Testing the harmonic approximation for a hindered plane rotor

(a) A plane rotor has H = −d²/dθ² + V with V = −2 cos θ − (1/2) cos 2θ, on 2π-periodic functions and in units of its rotational constant. E₀ is its lowest energy. Let C be the estimate of E₀ from the harmonic approximation at the minimum of V. Prove or refute the claim E₀ ≥ C.
(b) As in (a), with V = −2 cos θ − cos 2θ.
(c) As in (a), with V = −2 cos θ − 2 cos 2θ.

Bounds are rounded outwards (lower ones down, upper ones up), and in the proof C is rounded towards E₀. Gaps and percentages come from the rounded numbers as printed.

(a) The ground state has no node, so work among states even in θ. With c = cos θ ∈ [−1, 1], V = −c² − 2c + 1/2.

V is least at θ = 0, where V ≈ −5/2 + 2θ², a 1-dimensional oscillator. So C = −5/2 + √2 > −1.0858.

Take ψ = 1 + 9c/8, so that ψ′ = −(9/8) sin θ. Averaging over the normalized measure, ⟨cⁿ⁺²⟩/⟨cⁿ⟩ = (n + 1)/(n + 2) and odd moments vanish, so ⟨c²⟩ = 1/2 and ⟨c⁴⟩ = 3/8. Then
  norm = ⟨81c²/64 + 9c/4 + 1⟩ = 81/128 + 1 = 209/128
  kinetic = ⟨−81c²/64 + 81/64⟩ = −81/128 + 81/64 = 81/128
  potential = ⟨−81c⁴/64 − 153c³/32 − 623c²/128 − 7c/8 + 1/2⟩ = −243/512 − 623/256 + 1/2 = −1233/512
and E₀ ≤ (81/128 − 1233/512)/(209/128) = −909/836 < −1.0873. That is less than C, so the claim is false.

A valid lower bound. For real W(θ), integrating ‖ψ′ + Wψ‖² by parts gives H = A†A + U, with A = d/dθ + W and U = V + W′ − W². As A†A ≥ 0, E₀ ≥ inf U, and a number lies under U if the difference can be written with no negative term. With W = (bc + a) sin θ, U = b²c⁴ + 2abc³ + (a² − b² + 2b − 1)c² + (−2ab + a − 2)c − a² − b + 1/2, and inf U is largest near a = 1.35 and b = −0.114. For W = (67/50 − 11c/100) sin θ,
  W′ = −11c²/50 + 67c/50 + 11/100 and W² = −121c⁴/10000 + 737c³/2500 − 3567c²/2000 − 737c/2500 + 4489/2500
  U = 121c⁴/10000 − 737c³/2500 + 1127c²/2000 − 913c/2500 − 741/625
  U + 127/100 = (1 − c)[(c − 1/2)²(1353/5000 − 121c/10000) + (67/4000 − 287c/40000)] ≥ 0
so E₀ ≥ −127/100 = −1.27.

So −1.2700 ≤ E₀ ≤ −1.0873, a gap of 15% of the zero-point energy (1.25). Numerically (uncertified) E₀ ≈ −1.25336. On the same scale the lower bound misses it by 1.3%, and the upper by 13%. C ≈ −1.08579 lies above the numerical E₀ by 13% of that scale.

(b) With c = cos θ ∈ [−1, 1], V = −2c² − 2c + 1.

V is least at θ = 0, where V ≈ −3 + 3θ², a 1-dimensional oscillator. So C = −3 + √3 > −1.268.

Take ψ = 1 + 2c + c², so that ψ′ = (−2c − 2) sin θ. Averaging over the normalized measure, ⟨cⁿ⁺²⟩/⟨cⁿ⟩ = (n + 1)/(n + 2) and odd moments vanish, so ⟨c²⟩ = 1/2, ⟨c⁴⟩ = 3/8 and ⟨c⁶⟩ = 5/16. Then
  norm = ⟨c⁴ + 4c³ + 6c² + 4c + 1⟩ = 3/8 + 3 + 1 = 35/8
  kinetic = ⟨−4c⁴ − 8c³ + 8c + 4⟩ = −3/2 + 4 = 5/2
  potential = ⟨−2c⁶ − 10c⁵ − 19c⁴ − 16c³ − 4c² + 2c + 1⟩ = −5/8 − 57/8 − 2 + 1 = −35/4
and E₀ ≤ (5/2 − 35/4)/(35/8) = −10/7 < −1.428. That is less than C, so the claim is false.

A valid lower bound. With W = a sin θ, U = (a² − 2)c² + (a − 2)c + 1 − a², and inf U is largest near a = 1.51. For W = (38/25) sin θ,
  W′ = 38c/25 and W² = 1444/625 − 1444c²/625
  U = 194c²/625 − 12c/25 − 819/625
  U + 187/125 = 194c²/625 − 12c/25 + 116/625 = (9/29)(c − 58/75)² + c²/18125 ≥ 0
so E₀ ≥ −187/125 = −1.496.

So −1.496 ≤ E₀ ≤ −1.428, a gap of 4.4% of the zero-point energy (1.53). Numerically (uncertified) E₀ ≈ −1.4747. On the same scale the lower bound misses it by 1.4%, and the upper by 3.1%. C ≈ −1.2679 lies above the numerical E₀ by 14% of that scale.

(c) With c = cos θ ∈ [−1, 1], V = −4c² − 2c + 2.

V is least at θ = 0, where V ≈ −4 + 5θ², a 1-dimensional oscillator. So C = −4 + √5 > −1.764.

Take ψ = 1 + 4c + 4c², so that ψ′ = (−8c − 4) sin θ. Averaging over the normalized measure, ⟨cⁿ⁺²⟩/⟨cⁿ⟩ = (n + 1)/(n + 2) and odd moments vanish, so ⟨c²⟩ = 1/2, ⟨c⁴⟩ = 3/8 and ⟨c⁶⟩ = 5/16. Then
  norm = ⟨16c⁴ + 32c³ + 24c² + 8c + 1⟩ = 6 + 12 + 1 = 19
  kinetic = ⟨−64c⁴ − 64c³ + 48c² + 64c + 16⟩ = −24 + 24 + 16 = 16
  potential = ⟨−64c⁶ − 160c⁵ − 128c⁴ − 16c³ + 28c² + 14c + 2⟩ = −20 − 48 + 14 + 2 = −52
and E₀ ≤ (16 − 52)/19 = −36/19 < −1.894. That is less than C, so the claim is false.

A valid lower bound. With W = a sin θ, U = (a² − 4)c² + (a − 2)c + 2 − a², and inf U is largest near a = 2.00. For W = 2 sin θ,
  W′ = 2c and W² = 4 − 4c²
  U = −2
so E₀ ≥ −2.

So −2.000 ≤ E₀ ≤ −1.894, a gap of 5.3% of the zero-point energy (2.00). Numerically (uncertified) E₀ ≈ −2.0000. On the same scale the lower bound misses it by under 0.01%, and the upper by 5.3%. C ≈ −1.7639 lies above the numerical E₀ by 12% of that scale.